Casimir bounds for a Heisenberg magnet on an infinite strip of fused hexagons

Site i has spin sᵢ and spin vector Sᵢ (ħ = 1). H is the sum of h over all shifts of the site numbers by multiples of 4. Enclose the ground-state energy per cell, e₀, for
  (a) h = S₁·S₂ + S₁·S₃ + S₂·S₄ + S₃·S₅ + S₄·S₆, with spin 1/2 on sites 1 and 2; 1 on sites 3 and 4
  (b) h = S₁·S₂ + S₁·S₃ + S₂·S₄ + S₃·S₅ + S₄·S₆, with all spins 1
  (c) h = 5S₁·S₂ + S₁·S₃ + S₂·S₄ + 5S₃·S₅ + 5S₄·S₆, with all spins 1/2
  (d) h = 3S₁·S₂ + S₁·S₃ + S₂·S₄ + 2S₃·S₅ + 2S₄·S₆, with all spins 1

Bounds are rounded outwards (lower ones down, upper ones up). Percentages come from the rounded numbers as printed.

(a) Giving each term its own lowest eigenvalue, e₀ ≥ −19/4. Larger blocks can do better, and the addition of angular momenta solves some of them. Translates of a term count as the same term.

If the spins of two groups of sites add up to p ≥ q, the scalar product of their spin vectors is at least −q(p + 1). Allowing stars (a site with some of its neighbours), write h as the sum of the left sides in
  S₅·(S₃ + S₇) ≥ −(1/2)·3 = −3/2
  S₆·(S₄ + S₅ + S₈) ≥ −(1/2)·(7/2) = −7/4
So e₀ ≥ −13/4 = −3.25.

For an upper bound, take the state, repeated every eight sites, with
  S₄ + S₅ + S₈ (spin 5/2) and S₆ coupled to spin 2 up, with scalar product −7/4 and ⟨S₄ᶻ⟩ = ⟨S₈ᶻ⟩ = 14/15, ⟨S₅ᶻ⟩ = 7/15, ⟨S₆ᶻ⟩ = −1/3
  S₇ + S₁₀ + S₁₁ (spin 5/2) and S₉ coupled to spin 2 down, with scalar product −7/4 and ⟨S₇ᶻ⟩ = ⟨S₁₁ᶻ⟩ = −14/15, ⟨S₉ᶻ⟩ = 1/3, ⟨S₁₀ᶻ⟩ = −7/15
In a group of sites at its largest spin p, Sᵢ acts as sᵢ/p times the group's spin, and an inner bond gives sᵢsⱼ. The moments follow from a rule: if spins p and q are coupled to total spin S with Sᶻ = S, the first has the mean z component [S(S+1) + p(p+1) − q(q+1)]/(2S + 2). A bond between separate factors of the state gives ⟨Sᵢᶻ⟩⟨Sⱼᶻ⟩. Two cells give e₀ ≤ [−7/20 − 7/10 + (−7/15)·(14/15) + (−14/15)·(7/15) − 7/10 − 7/20 + (7/15)·(−14/15) − 7/10 − 7/10 + (14/15)·(−7/15)]/2 = −2359/900 ≤ −2.6211.

Hence −3.25 ≤ e₀ ≤ −2.6211, a gap of 24% of the trial energy's depth below the spectrum's mean (at 0). A ring of 8 sites gives −3.181 (uncertified).

(b) Term by term, e₀ ≥ −10.

Allowing stars, write h as the sum of the left sides in
  S₅·(S₃ + S₇) ≥ −1·3 = −3
  S₆·(S₄ + S₅ + S₈) ≥ −1·4 = −4
So e₀ ≥ −7.

For an upper bound, take the state, repeated every eight sites, with
  S₈ + S₉ + S₁₂ (spin 3) and S₁₀ coupled to spin 2 up, with scalar product −4 and ⟨S₈ᶻ⟩ = ⟨S₉ᶻ⟩ = ⟨S₁₂ᶻ⟩ = 8/9, ⟨S₁₀ᶻ⟩ = −2/3
  S₃ᶻ = S₆ᶻ = S₇ᶻ = −1, S₅ᶻ = 1
Two cells give e₀ ≤ [−4/3 + (8/9)·(−1) − 4/3 − 1 + (8/9)·(−1) − 1 − 1 + (−1)·(8/9) + (−1)·(8/9) − 4/3]/2 = −95/18 ≤ −5.2777.

Hence −7 ≤ e₀ ≤ −5.2777, a gap of 33% of the trial energy's depth below the spectrum's mean (at 0). A ring of 8 sites gives −6.644.

(c) Term by term, e₀ ≥ −51/4.

Allowing stars, write h as the sum of the left sides in
  S₅·S₃ ≥ −(1/2)·(3/2) = −3/4
  4S₆·S₄ ≥ −4·(1/2)·(3/2) = −3
  3S₅·(S₃ + S₆) ≥ −3·(1/2)·2 = −3
  S₅·(S₃ + S₆ + S₇) ≥ −(1/2)·(5/2) = −5/4
  S₆·(S₄ + S₅ + S₈) ≥ −5/4
The shared terms add up: 1 + 3 + 1 = 5 for S₃·S₅; 4 + 1 = 5 for S₄·S₆; 3 + 1 + 1 = 5 for S₁·S₂. So e₀ ≥ −37/4 = −9.25.

For an upper bound, take the state, repeated every four sites, with
  the singlets S₃·S₅ = S₄·S₆ = −3/4
This gives ⟨h⟩ = 5·(−3/4) + 5·(−3/4) = −15/2 = −7.5.

Hence −9.25 ≤ e₀ ≤ −7.5, a gap of 23% of the trial energy's depth below the spectrum's mean (at 0). A ring of 12 sites gives −8.133.

(d) Term by term, e₀ ≥ −18.

Allowing stars, write h as the sum of the left sides in
  S₆·S₄ ≥ −1·2 = −2
  S₅·(S₃ + S₆) ≥ −1·3 = −3
  S₅·(S₃ + S₆ + S₇) ≥ −1·4 = −4
  S₆·(S₄ + S₅ + S₈) ≥ −4
Here 1 + 1 = 2 for S₄·S₆, S₃·S₅; 1 + 1 + 1 = 3 for S₁·S₂. So e₀ ≥ −13.

For an upper bound, take the state, repeated every four sites, with
  S₄ + S₅ (spin 2) and S₃ + S₆ (spin 2) coupled to spin 0, with scalar product −6
This gives ⟨h⟩ = 3·(−3/2) + 2·(−3/2) + 2·(−3/2) = −21/2 = −10.5.

Hence −13 ≤ e₀ ≤ −10.5, a gap of 24% of the trial energy's depth below the spectrum's mean (at 0). A ring of 8 sites gives −12.012.